Rotating before bounding: a multi-spin Ising model in a transverse field on two triangles that share a side

Each site has a spin ½ with Pauli matrices X, Y, Z, and a string is a product of these. Enclose the lowest eigenvalue E₀ of
  (a) H = −Z₁Z₂Z₃ − Z₂Z₃Z₄ − X₁ − X₂ − X₃ − X₄
  (b) H = −3Z₁Z₂Z₃ − 3Z₂Z₃Z₄ − X₁ − X₂ − X₃ − X₄

Bounds, including intermediate ones, are rounded outwards (lower ones down, upper ones up). Percentages come from the rounded numbers as printed.

(a) A sum Σ aP of mutually anticommuting strings squares to Σ a², so it is at least −√(Σ a²). Splitting the terms into such groups,
  −X₃ − Z₁Z₂Z₃ ≥ −√(1 + 1) = −√2
  −X₄ − Z₂Z₃Z₄ ≥ −√(1 + 1) = −√2
  −X₁ − X₂ ≥ −2 (term by term)
and E₀ ≥ −2 − 2√2 ≥ −4.8285.

A unitary U = exp(iθG/2) keeps the spectrum but changes this bound, so G and θ can be chosen to improve it. A string P that anticommutes with G becomes U†PU = cP + i·sPG, where c = cos θ and s = sin θ. G = Z₁Y₂Z₃ with c = 0.6, s = 0.8 sends
  −Z₁Z₂Z₃ → −0.6Z₁Z₂Z₃ − 0.8X₂, −Z₂Z₃Z₄ → −0.6Z₂Z₃Z₄ − 0.8Z₁X₂Z₄, −X₁ → −0.6X₁ − 0.8Y₁Y₂Z₃, −X₂ → −0.6X₂ + 0.8Z₁Z₂Z₃, −X₃ → −0.6X₃ − 0.8Z₁Y₂Y₃
and gives H′ = 0.2Z₁Z₂Z₃ − 1.4X₂ − 0.6Z₂Z₃Z₄ − 0.8Z₁X₂Z₄ − 0.6X₁ − 0.8Y₁Y₂Z₃ − 0.6X₃ − 0.8Z₁Y₂Y₃ − X₄.
G = Z₁X₂Y₄ with c = 0.6, s = 0.8 sends
  0.2Z₁Z₂Z₃ → 0.12Z₁Z₂Z₃ − 0.16Y₂Z₃Y₄, −0.8Z₁X₂Z₄ → −0.48Z₁X₂Z₄ − 0.64X₄, −0.6X₁ → −0.36X₁ − 0.48Y₁X₂Y₄, −0.8Z₁Y₂Y₃ → −0.48Z₁Y₂Y₃ − 0.64Z₂Y₃Y₄, −X₄ → −0.6X₄ + 0.8Z₁X₂Z₄
and gives H″ = 0.12Z₁Z₂Z₃ − 0.16Y₂Z₃Y₄ − 1.4X₂ − 0.6Z₂Z₃Z₄ + 0.32Z₁X₂Z₄ − 1.24X₄ − 0.36X₁ − 0.48Y₁X₂Y₄ − 0.8Y₁Y₂Z₃ − 0.6X₃ − 0.48Z₁Y₂Y₃ − 0.64Z₂Y₃Y₄.

Grouping again,
  −0.36X₁ + 0.12Z₁Z₂Z₃ + 0.32Z₁X₂Z₄ ≥ −0.497
  −1.4X₂ − 0.8Y₁Y₂Z₃ − 0.6Z₂Z₃Z₄ ≥ −1.721
  −0.6X₃ − 0.48Z₁Y₂Y₃ − 0.16Y₂Z₃Y₄ ≥ −0.785
  −1.24X₄ − 0.48Y₁X₂Y₄ − 0.64Z₂Y₃Y₄ ≥ −1.476
so E₀ ≥ −4.479.

For an upper bound, use the original H and start from the state with X₁ = X₂ = X₃ = X₄ = 1. Apply U in turn for
  G = Z₂Z₃Y₄, c₁ = 24/25, s₁ = 7/25
  G = Y₁Z₂Z₃, c₂ = 24/25, s₂ = 7/25
Only products of the fixed strings have nonzero means in the starting state, so ⟨Z₁Z₂Z₃⟩ = s₂ = 7/25, ⟨Z₂Z₃Z₄⟩ = s₁ = 7/25, ⟨X₁⟩ = c₂ = 24/25, ⟨X₂⟩ = ⟨X₃⟩ = c₁c₂ = 576/625, ⟨X₄⟩ = c₁ = 24/25. This gives ⟨H⟩ = −7/25 − 7/25 − 24/25 − 576/625 − 576/625 − 24/25 = −4.3232.

Hence −4.479 ≤ E₀ ≤ −4.3232, a gap of 3.6% of the trial energy's depth below the spectrum's mean (at 0). Numerically (uncertified) E₀ ≈ −4.3402, so the lower bound has 89% of the slack.

(b) Grouping the terms,
  −X₃ − 3Z₁Z₂Z₃ ≥ −√(1 + 9) = −√10
  −X₄ − 3Z₂Z₃Z₄ ≥ −√(1 + 9) = −√10
  −X₁ − X₂ ≥ −2 (term by term)
and E₀ ≥ −2 − 2√10 ≥ −8.3246.

G = Z₁Y₂Z₃ with c = 0.96, s = −0.28 sends
  −3Z₁Z₂Z₃ → −2.88Z₁Z₂Z₃ + 0.84X₂, −3Z₂Z₃Z₄ → −2.88Z₂Z₃Z₄ + 0.84Z₁X₂Z₄, −X₁ → −0.96X₁ + 0.28Y₁Y₂Z₃, −X₂ → −0.96X₂ − 0.28Z₁Z₂Z₃, −X₃ → −0.96X₃ + 0.28Z₁Y₂Y₃
and gives H′ = −3.16Z₁Z₂Z₃ − 0.12X₂ − 2.88Z₂Z₃Z₄ + 0.84Z₁X₂Z₄ − 0.96X₁ + 0.28Y₁Y₂Z₃ − 0.96X₃ + 0.28Z₁Y₂Y₃ − X₄.
G = Z₂Z₃Y₄ with c = 0.96, s = −0.28 sends
  −0.12X₂ → −0.1152X₂ + 0.0336Y₂Z₃Y₄, −2.88Z₂Z₃Z₄ → −2.7648Z₂Z₃Z₄ + 0.8064X₄, 0.28Y₁Y₂Z₃ → 0.2688Y₁Y₂Z₃ + 0.0784Y₁X₂Y₄, −0.96X₃ → −0.9216X₃ + 0.2688Z₂Y₃Y₄, −X₄ → −0.96X₄ − 0.28Z₂Z₃Z₄
and gives H″ = −3.16Z₁Z₂Z₃ − 0.1152X₂ + 0.0336Y₂Z₃Y₄ − 3.0448Z₂Z₃Z₄ − 0.1536X₄ + 0.84Z₁X₂Z₄ − 0.96X₁ + 0.2688Y₁Y₂Z₃ + 0.0784Y₁X₂Y₄ − 0.9216X₃ + 0.2688Z₂Y₃Y₄ + 0.28Z₁Y₂Y₃.

Grouping again,
  −0.96X₁ − 3.16Z₁Z₂Z₃ + 0.84Z₁X₂Z₄ ≥ −3.408
  −0.1152X₂ + 0.28Z₁Y₂Y₃ + 0.2688Z₂Y₃Y₄ ≥ −0.405
  −0.9216X₃ + 0.2688Y₁Y₂Z₃ − 3.0448Z₂Z₃Z₄ ≥ −3.193
  −0.1536X₄ + 0.0784Y₁X₂Y₄ + 0.0336Y₂Z₃Y₄ ≥ −0.176
so E₀ ≥ −7.182.

For an upper bound, use the rotated H and take the state with Z₁Z₂Z₃ = Z₂Z₃Z₄ = 1, Z₁Y₂Y₃ = Y₁X₂Y₄ = −1. Only products of the fixed strings have nonzero means, so ⟨X₂⟩ = ⟨Y₂Z₃Y₄⟩ = ⟨X₄⟩ = ⟨Z₁X₂Z₄⟩ = ⟨X₁⟩ = ⟨Y₁Y₂Z₃⟩ = ⟨X₃⟩ = ⟨Z₂Y₃Y₄⟩ = 0. This gives ⟨H″⟩ = −3.16 − 3.0448 + 0.0784·(−1) + 0.28·(−1) = −6.5632.

Hence −7.182 ≤ E₀ ≤ −6.5632, a gap of 9.4% of the trial energy's depth below the spectrum's mean (at 0). Numerically E₀ ≈ −6.8761, so the upper bound has 51% of the slack.